Weighted cluster bounds for the extended Hubbard model on the tetrahelix at n = 1

Spin-½ electrons move on an infinite one-dimensional lattice. The bonds are of three types:
  α (first neighbours): j–(j+1), with t = 1, V = 1.5
  β (second neighbours): j–(j+2), with t = 0.25, V = 0.38
  γ (third neighbours): j–(j+3), with t = 0.5, V = 0.75
Each site has six bonds.

  H = Σ_bonds [−t T_ij + V q_i q_j] + Σ_sites (U/2) q_i²,

with T_ij = Σ_σ (c†_iσ c_jσ + h.c.) and q_i = n_i − 1. Here U = 4. There is n = 1 electron per site, and e is the ground-state energy per site. How well do clusters of 2 to 8 sites bound e from below?

Bounds are rounded outwards (lower ones down, upper ones up), and levels are rounded down unless marked “about”. Unless stated otherwise, gaps and percentages come from the printed numbers.

Single bonds. Sharing each site's terms equally among its bonds writes H as a sum of two-site operators h.
  α, 1 per cell: h = −T_12 + 1.5 q_1 q_2 + (1/3)(q_1² + q_2²). With N = 0 to 4 electrons the lowest levels are 13/6, −2/3, −5/12 − (1/12)√601 ≥ −2.4597, −2/3 and 13/6.
  β, 1 per cell: h = −0.25 T_12 + 0.38 q_1 q_2 + (1/3)(q_1² + q_2²). The levels are 157/150, 1/12, −0.3769, 1/12 and 157/150.
  γ, 1 per cell: h = −0.5 T_12 + 0.75 q_1 q_2 + (1/3)(q_1² + q_2²). The levels are 17/12, −1/6, −1/24 − (1/24)√577 ≥ −1.0426, −1/6 and 17/12.
The minima add, so e ≥ −2.4597 − 0.3769 − 1.0426 = −3.8792.

Upper bounds come from trial states. Uncorrelated sites, filled at random so as to minimize just the on-site terms, have energy 0. A Hartree–Fock state in a doubled cell (local spins up to 0.36, hardly any net spin) gives e ≤ −0.6380. Matrix-product states of bond dimension 16, 40 and 100 give e ≤ −0.6769, −0.6851 and −0.6869. A gap is the distance from a lower bound to −0.6869, relative to the energy 0.6869 gained over the uncorrelated sites.

Anderson's clusters. Averaging a ground state over the lattice's symmetries keeps its energy and gives equivalent terms equal means. So if a cluster operator h has the same total coefficient, for each type of term, as one cell of H − μ Σ q_i, then e = ⟨h⟩, which is at least the lowest level λ of h over all sectors of particle number and Sᶻ. Each bound has its own best μ, and a cluster's means refer to a mixture of the lowest states of h with the right density. The table gives the lower bound on e when each total is shared equally, and when the shares are optimized.
row | sites | shape | bonds | largest sector | equal weights | optimized | gap | seconds
(a) | 0 1 3 | triangle | 1α 1β 1γ | 9 | −2.2485 | −1.9641 | 186% | <0.1
(b) | 0 1 2 3 | complete graph | 3α 2β 1γ | 36 | −1.3779 | −1.1960 | 74% | 0.1
(c) | 0 1 2 3 4 | seven triangles | 4α 3β 2γ | 100 | −0.9130 | −0.8663 | 26% | 0.3
(d) | 0 1 2 3 4 5 | ten triangles | 5α 4β 3γ | 400 | −0.8951 | −0.8155 | 19% | 1
(e) | 0 1 2 3 4 5 6 | 13 triangles | 6α 5β 4γ | 1225 | −0.8444 | −0.7541 | 9.8% | 2
(f) | 0 1 2 3 4 5 6 7 | 16 triangles | 7α 6β 5γ | 4900 | −0.8252 | −0.7354 | 7.1% | 13
Optimized, (d) with 6 sites beats every equal-weight row.

Number the sites as listed, from 1. Row (a) has bonds α 12, β 23, γ 13. Its optimized weights, at μ = 1.36, round to
  h = −T_12 − 0.25 T_23 − 0.5 T_13 + 1.35 q_1² + 0.67 q_2² − 0.02 q_3² + 1.5 q_1 q_2 + 0.38 q_2 q_3 + 0.75 q_1 q_3 − 0.68 q_1 − 0.58 q_2 − 0.1 q_3.
With 0, 1, 2, … electrons the lowest levels are about 5.99, 1.05, −1.962, −1.965, −1.962, −0.32, 3.27. The proved minimum gives e ≥ −1.9654. A separate certificate, not shown, has less rounded coefficients, and its own minimum over all particle numbers gives −1.9641.

Row (c) has bonds α 12 23 34 45, β 13 24 35, γ 14 25. Its optimized weights, at μ = −0.197, round to
  h = −0.521(T_12 + T_45)/2 − 0.479(T_23 + T_34)/2 − 0.122(T_13 + T_35)/2 − 0.128 T_24 − 0.5(T_14 + T_25)/2 + 0.181(q_1² + q_5²)/2 + 1.627(q_2² + q_4²)/2 + 0.192 q_3² + 0.567(q_1 q_2 + q_4 q_5)/2 + 0.933(q_2 q_3 + q_3 q_4)/2 + 0.295(q_1 q_3 + q_3 q_5)/2 + 0.085 q_2 q_4 + 0.75(q_1 q_4 + q_2 q_5)/2 + 0.074(q_1 + q_5)/2 + 0.093(q_2 + q_4)/2 + 0.03 q_3.
The levels are about 4.43, 2.03, 0.05, −0.80, −0.868, −0.866, −0.865, −0.47, 0.51, 2.57, 4.83. The proved minimum gives e ≥ −0.8676. A separate certificate with less rounded coefficients gives −0.8663.

Row (d) has bonds α 12 23 34 45 56, β 13 24 35 46, γ 14 25 36. Its optimized weights, at μ = −0.24, round to
  h = −0.26(T_12 + T_56)/2 − 0.49(T_23 + T_45)/2 − 0.25 T_34 − 0.06(T_13 + T_46)/2 − 0.19(T_24 + T_35)/2 − 0.26(T_14 + T_36)/2 − 0.24 T_25 + 0.23(q_1² + q_6²)/2 + 0.48(q_2² + q_5²)/2 + 1.29(q_3² + q_4²)/2 + 0.08(q_1 q_2 + q_5 q_6)/2 + 0.68(q_2 q_3 + q_4 q_5)/2 + 0.74 q_3 q_4 + 0.77(q_1 q_3 + q_4 q_6)/2 − 0.39(q_2 q_4 + q_3 q_5)/2 + 0.83(q_1 q_4 + q_3 q_6)/2 − 0.08 q_2 q_5 + 0.05(q_1 + q_6)/2 + 0.12(q_2 + q_5)/2 + 0.07(q_3 + q_4)/2.
The levels are about 4.39, 1.77, 0.01, −0.59, −0.809, −0.803, −0.819, −0.814, −0.66, −0.17, 0.51, 2.24, 4.87. The proved minimum gives e ≥ −0.8191. A separate certificate with less rounded coefficients gives −0.8155.

Row (e) has bonds α 12 23 34 45 56 67, β 13 24 35 46 57, γ 14 25 36 47. In its certificate, at μ = 0.16, h is the sum over rows of the coefficient times the average of the operators.
operators | equal share | mean at equal shares (uncertified) | optimized coefficient, rounded
T_ij on α bonds, total −1:
  T_12, T_67 | 1/3 | 1.14 | −0.14
  T_23, T_56 | 1/3 | 0.92 | −0.32
  T_34, T_45 | 1/3 | 0.57 | −0.54
T_ij on β bonds, total −0.25:
  T_13, T_57 | 2/5 | 0.05 | −0.05
  T_24, T_46 | 2/5 | 0.001 | −0.12
  T_35 | 1/5 | −0.002 | −0.08
T_ij on γ bonds, total −0.5:
  T_14, T_47 | 1/2 | 0.63 | −0.18
  T_25, T_36 | 1/2 | 0.41 | −0.32
q_i², total 2:
  q_1², q_7² | 2/7 | 0.23 | 0.03
  q_2², q_6² | 2/7 | 0.30 | 0.58
  q_3², q_5² | 2/7 | 0.21 | 0.63
  q_4² | 1/7 | 0.21 | 0.76
q_i q_j on α bonds, total 1.5:
  q_1 q_2, q_6 q_7 | 1/3 | −0.15 | 0.23
  q_2 q_3, q_5 q_6 | 1/3 | −0.10 | 0.49
  q_3 q_4, q_4 q_5 | 1/3 | −0.05 | 0.78
q_i q_j on β bonds, total 0.38:
  q_1 q_3, q_5 q_7 | 2/5 | −0.01 | 0.21
  q_2 q_4, q_4 q_6 | 2/5 | −0.01 | 0.47
  q_3 q_5 | 1/5 | −0.01 | −0.3
q_i q_j on γ bonds, total 0.75:
  q_1 q_4, q_4 q_7 | 1/2 | −0.05 | 0.56
  q_2 q_5, q_3 q_6 | 1/2 | −0.04 | 0.19
q_i, total −0.16:
  q_1, q_7 | 2/7 | 0.01 | −0.03
  q_2, q_6 | 2/7 | −0.03 | −0.04
  q_3, q_5 | 2/7 | 0.03 | −0.05
  q_4 | 1/7 | 0.002 | −0.04
The levels are about 4.79, 2.07, 0.55, −0.09, −0.62, −0.747, −0.757, −0.754, −0.754, −0.749, −0.62, −0.10, 0.56, 1.85, 4.47. The proved minimum gives e ≥ −0.7566. A separate certificate with less rounded coefficients gives −0.7541. Equal weights let ⟨T_12⟩ exceed ⟨T_34⟩ by 0.57, and the optimum brings both to about 0.81.

Reweighting (e) gains 0.0903, or 57% of its gap at equal weights. By the unrounded bounds of separate runs, reweighting only T_ij gives 41% of that gain, only q_i² gives 29%, only q_i q_j gives 22% and only q_i gives 2%. Reweighting all but T_ij gives 59%, all but q_i² gives 49%, all but q_i q_j gives 90% and all but q_i gives over 99%.

The gap 0.0672 of (e) splits among the terms of H by the difference of their uncertified means:
term | coefficient per site | mean in the bound | in the best trial state | part of the gap
T_ij on α bonds | −1 | 0.814 | 0.918 | −0.104
T_ij on β bonds | −0.25 | 0.015 | 0.008 | 0.002
T_ij on γ bonds | −0.5 | 0.480 | 0.092 | 0.194
q_i² | 2 | 0.234 | 0.215 | −0.038
q_i q_j on α bonds | 1.5 | −0.088 | −0.095 | −0.011
q_i q_j on β bonds | 0.38 | 0.001 | −0.003 | −0.002
q_i q_j on γ bonds | 0.75 | −0.044 | −0.010 | 0.026

Result: −0.7354 ≤ e ≤ −0.6869, a gap of 7.1%. The lower bound comes from row (f), by a separate certificate that is not shown. The best mean-field energy found, −0.6380, is too high by 0.0489 to 0.0974.